Handy–Bessis bounds for a linear rotor in the potential −25 cos²θ − 4 cos³θ, with M = 1

A linear rigid rotor at an angle θ to a field has H = J² + V, with V = −25 cos²θ − 4 cos³θ, in units of its rotational constant. Its angular momentum about the field is M = 1, and J is not truncated. Bound the lowest level of this sector, E₀.

Bounds, including derived ones, are rounded outwards (lower ones down, upper ones up). Widths and widening factors come from the printed numbers, and keep two significant digits.

Let z = cos θ, with a prime for d/dz. The lowest state has no node, so μₜ = ∫zᵗ Gψ dz, with G = (1 − z²)^(1/2), are the moments of a positive measure. For a test function Gh, (H − E)Gh = GR with
  R = (z² − 1)h″ + 4zh′ + (−4z³ − 25z² + 2 − E)h.
At E = E₀, ∫GRψ dz = 0. Taking h = zᵗ gives
  −4μₜ₊₃ − 25μₜ₊₂ + [(t + 1)(t + 2) − E]μₜ − t(t − 1)μₜ₋₂ = 0
With μ₀ = 1, in terms of E, μ₁ and μ₂,
  μ₃ = 0.5 − 0.25E − 6.25μ₂
  μ₄ = (−50 + 25E + 24μ₁ − 4Eμ₁ + 625μ₂)/16
  μ₅ = (1218 − 625E − 600μ₁ + 100Eμ₁ − 15433μ₂ − 16Eμ₂)/64
  μ₆ = (−29810 + 15273E + 16E² + 14616μ₁ − 2500Eμ₁ + 377825μ₂ + 800Eμ₂)/256

Their Hankel matrix must be positive, also when weighted by 1 − z². For instance,
  μ₂μ₄ − μ₃² = (−4 + 4E − E² + 50μ₂ − 25Eμ₂ + 24μ₁μ₂ − 4Eμ₁μ₂)/16 ≥ 0
Where that fails, some h has R > 0, which the integral above forbids at E₀. At E = −11.5,
  h = z⁵ + 10z⁴ − 10z³ + 6z² − 1.7z + 1.2
  h′ = 5z⁴ + 40z³ − 30z² + 12z − 1.7
  h″ = 20z³ + 120z² − 60z + 12
  R = −4z⁸ − 65z⁷ − 210z⁶ + 279.5z⁵ + 271.8z⁴ − 297.3z³ − 9z² + 30.25z + 4.2
R is positive for −1 < z < 1, with minimum 0.10 at z ≈ 0.622. As h > 0 too, the local energy E + R/h exceeds E, and E₀ > −11.5 (Barta).
At E = −9.6,
  h = z⁷ + z⁶ − z⁵ + 1.4z⁴ + 0.4z³ + 0.8z² − 0.03z + 0.19
  h′ = 7z⁶ + 6z⁵ − 5z⁴ + 5.6z³ + 1.2z² + 1.6z − 0.03
  h″ = 42z⁵ + 30z⁴ − 20z³ + 16.8z² + 2.4z + 1.6
  R = −4z¹⁰ − 29z⁹ − 21z⁸ + 101z⁷ + 29z⁶ − 106.8z⁵ + 5.56z⁴ + 31.83z³ − 4.27z² − 2.868z + 0.604
R is positive for −1 < z < 1, with minimum 0.029 at z ≈ 0.734. Also h > 0, so E₀ > −9.6.
At E = −8,
  h = −z⁵ − 0.5z³ − 0.3z + 0.04
  h′ = −5z⁴ − 1.5z² − 0.3
  h″ = −20z³ − 3z
  R = 4z⁸ + 25z⁷ + 2z⁶ − 37.5z⁵ + 1.2z⁴ + 13.34z³ − z² − 1.2z + 0.4
R is positive for −1 < z < 1, with minimum 0.13 at z ≈ 0.735. Here h changes sign at z ≈ 0.130. Kept only where h < 0, so that hR < 0, the test function is a trial state of energy below E, so E₀ < −8.
At E = −9.17,
  h = −z⁷ − 0.7z⁴ − 0.7z³ − 0.1z² − 0.31z − 0.0164
  h′ = −7z⁶ − 2.8z³ − 2.1z² − 0.2z − 0.31
  h″ = −42z⁵ − 8.4z² − 4.2z − 0.2
  R = 4z¹⁰ + 25z⁹ − 78.37z⁷ + 20.3z⁶ + 59.9z⁵ − 23.679z⁴ − 12.6034z³ + 6.693z² − 0.5027z + 0.016812
R is positive for −1 < z < 1, with minimum 0.0047 at z ≈ 0.876. Here h changes sign at z ≈ −0.0535, so E₀ < −9.17.
The table has the best bounds found as more moments are used, each with an exactly checked h. Diagonalization guides the search for E. The interval's width is relative to the first excitation energy in this sector, E₁ − E₀ ≈ 3.86.

moments up to | matrix size | E₀ | width | seconds
z⁴ | 3 | [−25.5, 2.1] | 7.2 | 0.03
z⁶ | 4 | [−15.7, −3.1] | 3.3 | 0.03
z⁸ | 5 | [−10.9, −8.5] | 0.62 | 0.03
z¹⁰ | 6 | [−9.51, −9.21] | 0.078 | 0.04
z¹² | 7 | [−9.332, −9.307] | 0.0065 | 0.04
z¹⁴ | 8 | [−9.3178, −9.3162] | 4.1×10⁻⁴ | 0.04
z¹⁶ | 9 | [−9.316905, −9.316838] | 1.7×10⁻⁵ | 0.05
z²⁰ | 11 | [−9.31686593, −9.31686585] | 2.1×10⁻⁸ | 0.08

With moments up to z¹⁰: leaving out the matrix weighted by 1 − z² widens the interval to [−66.4, −8.4], by a factor of 190.

Perturbation theory about the free rotor multiplies its lowest state by 1 + h₁ + h₂ + …, with
  h₁ = (6z + 45z² + 4z³)/18
  h₂ = (56700z + 102528z² + 56700z³ + 156315z⁴ + 26460z⁵ + 1120z⁶)/68040
Its partial sums, of the terms as rounded, compare with the best bounds on E₀ as follows.

order | energy term | sum | (sum − nearer bound)/(E₁ − E₀)
0 and 1 | −3 | −3.000 | 1.6
2 | −2848/945 ≈ −3.014 | −6.014 | 0.86
3 | −2848/1155 ≈ −2.466 | −8.480 | 0.22
4 | ≈ −2.042 | −10.522 | −0.31
5 | ≈ −1.751 | −12.273 | −0.77
6 | ≈ −1.557 | −13.830 | −1.2

Let E* be the lowest level for M = 2. With test functions (1 − z²) h,
  R = (z² − 1)h″ + 6zh′ + (−4z³ − 25z² + 6 − E)h
  −4μₜ₊₃ − 25μₜ₊₂ + [(t + 2)(t + 3) − E]μₜ − t(t − 1)μₜ₋₂ = 0
  μ₃ = 1.5 − 0.25E − 6.25μ₂
  μ₄ = (−150 + 25E + 48μ₁ − 4Eμ₁ + 625μ₂)/16
  μ₅ = (3718 − 625E − 1200μ₁ + 100Eμ₁ − 15305μ₂ − 16Eμ₂)/64
At E = −0.4,
  h = z⁷ + 2z⁶ + z⁵ + 1.6z⁴ + 1.6z³ + 2.07z² + 0.71z + 0.652
  h′ = 7z⁶ + 12z⁵ + 5z⁴ + 6.4z³ + 4.8z² + 4.14z + 0.71
  h″ = 42z⁵ + 60z⁴ + 20z³ + 19.2z² + 9.6z + 4.14
  R = −4z¹⁰ − 33z⁹ − 54z⁸ + 59z⁷ + 98.4z⁶ − 33.88z⁵ − 46.75z⁴ + 8.282z³ + 6.728z² − 0.796z + 0.0328
R is positive for −1 < z < 1, with minimum 0.010 at z ≈ 0.0559. Also h > 0, so E* > −0.4.
At E = −0.08,
  h = −z⁷ − 2z⁶ − 1.6z⁵ − 2.4z⁴ − 2.1z³ − 2.6z² − 1.04z − 0.844
  h′ = −7z⁶ − 12z⁵ − 8z⁴ − 9.6z³ − 6.3z² − 5.2z − 1.04
  h″ = −42z⁵ − 60z⁴ − 32z³ − 28.8z² − 12.6z − 5.2
  R = 4z¹⁰ + 33z⁹ + 56.4z⁸ − 40.48z⁷ − 75.76z⁶ + 15.172z⁵ + 28.168z⁴ − 1.792z³ − 2.308z² + 0.0368z + 0.06848
R is positive for −1 < z < 1, with minimum 0.0094 at z ≈ 0.236. Here h < 0, so the local energy E + R/h is below E, and E* < −0.08.
Moments up to z²⁰ put E* in [−0.17879110, −0.17879106], and E* − E₀ in [9.13807475, 9.13807487].